A lower bound from overlapping impurity models for a 12-site piece of the triangular lattice in the Hubbard model

The sites, with one orbital each, lie on a triangular grid:

   1
 2   3
   4   5   6   7
 8       9  10
  11  12

The 18 nearest-neighbour bonds are 1–2–…–7, 9–10, 11–12, 1–3, 2–4, 3–5, 4–8, 5–9, 6–9, 6–10, 7–10, 8–11 and 9–12. The Hamiltonian is H = −t Σ hᵢⱼ + U Σ nᵢ↑nᵢ↓, where hᵢⱼ = Σσ (c†ᵢσ cⱼσ + h.c.) hops along a bond. Here t = 1 and U = 3, so energies are in units of t.

We bound E₀, the lowest energy of this finite lattice model with 11 electrons, by writing H as small impurity models plus free electrons.

Bounds are rounded outwards (lower ones down, upper ones up). Gaps and their percentages come from the printed numbers.

The one-electron levels are −3.373, −2.641, −1.541, −0.726, −0.724, 0.450, 0.589, 1, 1.205, 1.742, 1.776 and 2.243, so 11 free electrons leave an open shell, with one in the orbital at 0.450. The best determinant found gives −10.153 and a Lanczos vector of spin 1/2 over 731,808 determinants gives E₀ ≤ −11.462. The difference, 1.309, serves as the correlation energy.

Let P be the spin-summed density matrix of free electrons at a temperature τ. For τ = 1, the best of seven tried for single sites, the chemical potential is −0.11 and the occupations, each rounded from its full value, are 1.93, 1.85, 1.61, 1.30 (×2), 0.73, 0.66, 0.49, 0.42, 0.27, 0.26 and 0.17. In P, site i is tied to just one other orbital, its bath fᵢ ∝ Σ Pᵢⱼcⱼ over j ≠ i. Since 3n↑n↓ = 1.5(n − 1)² + 1.5(n − 1), we take from H, for each site, the two-orbital piece 1.5(nᵢ − 1)² − vΣσ(c†ᵢσfᵢσ + h.c.) + a(nᵢ − 1) + b(Σσ f†ᵢσfᵢσ − 1), with fᵢ normalized. What remains has no interaction, and the lowest energies of all the parts add up to a lower bound, although the fᵢ overlap. A piece's lowest energy is taken over all electron numbers. Below, fᵢ is row i of 100P, rounded and without its smallest entries, for the first of the equivalent sites; v, a and b are tuned; and the slack is the piece's mean in the symmetry-averaged trial state less its bound.

sites | fᵢ ∝ | v | a | b | energy ≥ | slack
1, 7 | 38c₂ + 36c₃ − 5c₅ − 5c₈ − 4c₄ | 0.47 | 0 | −0.36 | −0.4721 | 0.143
2, 10 | 38c₁ + 35c₃ + 32c₄ − 3c₅ − 3c₆ − 3c₉ − 2c₁₁ | 0.56 | 0.11 | −0.5 | −0.6395 | 0.150
3, 6 | 36c₁ + 35c₂ + 33c₄ + 32c₅ − 3c₈ − 3c₁₀ − 2c₉ − 2c₁₁ | 0.64 | 0.14 | −0.59 | −0.7945 | 0.151
4, 9 | 37c₈ + 33c₃ + 33c₅ + 32c₂ − 4c₁ − 4c₁₂ − 3c₁₀ − 2c₆ − 2c₉ | 0.59 | −0.05 | −0.51 | −0.6739 | 0.164
5 | 33c₄ + 33c₉ + 32c₃ + 32c₆ − 5c₁ − 5c₇ − 4c₁₁ − 3c₂ − 3c₁₀ | 0.65 | −0.24 | −0.56 | −0.7684 | 0.139
8, 12 | 41c₁₁ + 37c₄ − 5c₁ − 4c₉ − 3c₃ | 0.61 | −0.06 | −0.14 | −0.6828 | 0.121
11 | 41c₈ + 41c₁₂ − 4c₅ − 2c₂ − 2c₃ − 2c₆ − 2c₁₀ | 0.55 | −0.13 | −0.25 | −0.5829 | 0.121

The 12 pieces add up to at least −7.8769. H's one-body matrix less theirs has eigenvalues e = −0.215, 0.117, 0.154, 0.167, 0.171, 0.172 (twice), 0.363, 0.470, 0.986, 1.037 and 1.506, and the remainder is Σ e(n − 1) over those orbitals, plus (U/2)(11 − 12) = −1.5. With 11 electrons Σ e(n − 1) is at least −4.141, so E₀ ≥ −1.5 − 4.141 − 7.8769 = −13.5179. The 12 pieces' slacks add up to 1.718, which is 84% of the 2.0559 between this and the upper bound.

With P unrounded, τ sets how far the baths reach. A piece can also be a bond with its baths (orthogonalized to it and each other), any one-body terms and tuned shares of U. Each bound is found and verified in about 0.1 s for sites and 0.8 s for bonds, and gaps are shares of the correlation energy.

τ | neighbours' share of Σ Pᵢⱼ², i ≠ j | E₀ ≥ from 12 sites | gap | E₀ ≥ from 18 bonds | gap
0.1 | 87% | −13.771 | 176% | −12.671 | 92%
0.2 | 88% | −13.720 | 172% | −12.680 | 93%
0.3 | 90% | −13.673 | 169% | −12.650 | 91%
0.5 | 94% | −13.557 | 160% | −12.534 | 82%
0.7 | 97% | −13.471 | 153% | −12.447 | 75%
1 | 99% | −13.422 | 150% | −12.436 | 74%
2 | 99.9% | −13.636 | 166% | −12.522 | 81%

Without baths, the bounds and gaps are −17.542 (464%) for sites, −16.176 (360%) for bonds, −14.199 (209%) for triples and −13.117 (126%) for connected sets of four. At best, −12.436 ≤ E₀ ≤ −11.462. At other U, the best of those temperatures give:

U | best determinant | E₀ ≤ | τ | E₀ ≥ from sites | gap | τ | E₀ ≥ from bonds | gap
0.5 | −16.2928 | −16.3328 | 0.2 | −16.6064 | 684% | 0.1 | −16.4476 | 287%
1 | −15.029 | −15.189 | 0.3 | −15.756 | 354% | 0.1 | −15.463 | 171%
2 | −12.519 | −13.156 | 0.7 | −14.473 | 207% | 0.7 | −13.818 | 104%
4 | −8.625 | −10.100 | 1 | −12.630 | 172% | 1 | −11.329 | 83%
8 | −5.528 | −7.224 | 2 | −10.812 | 212% | 2 | −8.913 | 100%